A triangle in the magnetic field B = 5

The vertices are (0, 0), (6, 1) and (2, 2). Bound the lowest eigenvalue λ₁ of the continuum (−i∇ − A)², with curl A = B and hard walls.

Bounds, including that on |A|, are rounded outwards (lower ones down, upper ones up). Percentages come from the printed bounds.

The flux is 5×5/2π = 3.98 quanta. Take A = B(0.1x − 0.9y + 0.8, 0.1x − 0.1y).

corner | A/B | squared
(0, 0) | (0.8, 0) | 0.64
(6, 1) | (0.5, 0.5) | 0.5
(2, 2) | (−0.8, 0) | 0.64

So |A| ≤ 0.8B, and by the triangle inequality no √λₙ moves faster than 0.8 per unit of B. If the bound so carried for level n exceeds Ritz value n − 1, Lehmann–Goerisch restores tight lower bounds below n. Each step thus spends at least one level. At B = 0, where Lehmann–Goerisch starts the chain from Liu's bound on a higher level, 6.4741 ≤ λ₁ ≤ 6.4742. Each row carries one bound to the next field, checks it against the Ritz value below it, and encloses λ₁ there.

at the old B | new B | carried bound | Ritz | λ₁
λ₃₃ ≥ 106.5 | 0.05 | (√106.5 − 0.04)² ≥ 105.6 | λ₃₂ ≤ 103.7 | 6.474 to 6.475
λ₂₉ ≥ 95.58 | 0.1 | (√95.58 − 0.04)² ≥ 94.79 | λ₂₈ ≤ 92.61 | 6.474 to 6.475
λ₂₅ ≥ 83.67 | 0.15 | (√83.67 − 0.04)² ≥ 82.93 | λ₂₄ ≤ 80.10 | 6.475 to 6.476
λ₂₂ ≥ 75.95 | 0.4 | (√75.95 − 0.2)² ≥ 72.50 | λ₂₁ ≤ 70.58 | 6.481 to 6.482
λ₁₉ ≥ 67.54 | 0.7 | (√67.54 − 0.24)² ≥ 63.65 | λ₁₈ ≤ 62.36 | 6.497 to 6.499
λ₁₈ ≥ 61.96 | 0.75 | (√61.96 − 0.04)² ≥ 61.33 | λ₁₇ ≤ 60.05 | 6.501 to 6.502
λ₁₆ ≥ 58.59 | 1.1 | (√58.59 − 0.28)² ≥ 54.38 | λ₁₅ ≤ 53.70 | 6.532 to 6.534
λ₁₅ ≥ 53.37 | 1.2 | (√53.37 − 0.08)² ≥ 52.20 | λ₁₄ ≤ 51.07 | 6.544 to 6.545
λ₁₄ ≥ 50.76 | 1.4 | (√50.76 − 0.16)² ≥ 48.50 | λ₁₃ ≤ 47.91 | 6.569 to 6.570
λ₁₃ ≥ 47.69 | 1.65 | (√47.69 − 0.2)² ≥ 44.96 | λ₁₂ ≤ 44.29 | 6.606 to 6.607
λ₁₂ ≥ 44.13 | 1.7 | (√44.13 − 0.04)² ≥ 43.60 | λ₁₁ ≤ 42.83 | 6.614 to 6.615
λ₁₁ ≥ 42.66 | 2.05 | (√42.66 − 0.28)² ≥ 39.08 | λ₁₀ ≤ 38.64 | 6.677 to 6.678
λ₁₀ ≥ 38.54 | 2.3 | (√38.54 − 0.2)² ≥ 36.09 | λ₉ ≤ 35.77 | 6.730 to 6.731
λ₉ ≥ 35.57 | 2.65 | (√35.57 − 0.28)² ≥ 32.30 | λ₈ ≤ 32.01 | 6.813 to 6.814
λ₈ ≥ 31.95 | 2.9 | (√31.95 − 0.2)² ≥ 29.72 | λ₇ ≤ 29.37 | 6.880 to 6.881
λ₇ ≥ 29.30 | 3.45 | (√29.30 − 0.44)² ≥ 24.73 | λ₆ ≤ 24.59 | 7.046 to 7.047
λ₆ ≥ 24.54 | 3.6 | (√24.54 − 0.12)² ≥ 23.36 | λ₅ ≤ 23.10 | 7.096 to 7.097
λ₅ ≥ 23.05 | 4.15 | (√23.05 − 0.44)² ≥ 19.01 | λ₄ ≤ 18.86 | 7.297 to 7.298
λ₄ ≥ 18.82 | 4.75 | (√18.82 − 0.48)² ≥ 14.88 | λ₃ ≤ 14.66 | 7.545 to 7.546
λ₃ ≥ 14.65 | 5 | (√14.65 − 0.2)² ≥ 13.15 | λ₂ ≤ 11.00 | 7.65835 to 7.65844

After 20 steps with 701 quintic functions (7.6 s), 7.65835 ≤ λ₁ ≤ 7.65844, a width of 0.0076% of the magnetic shift, which is about 7.65844 − 6.4741 = 1.18434. Also 10.99 ≤ λ₂ ≤ 11.00. The Landau bound λ₁ ≥ B reaches 65% of λ₁, and the diamagnetic bound, which is the field-free 6.4741, reaches 85%. Uncertified, the field-free state has the position covariance C ≈ [0.219, 0.0197; 0.0197, 0.0704], so its shift B² det C/tr C ≈ 1.30 in the best linear gauge is 1.10 times the true one.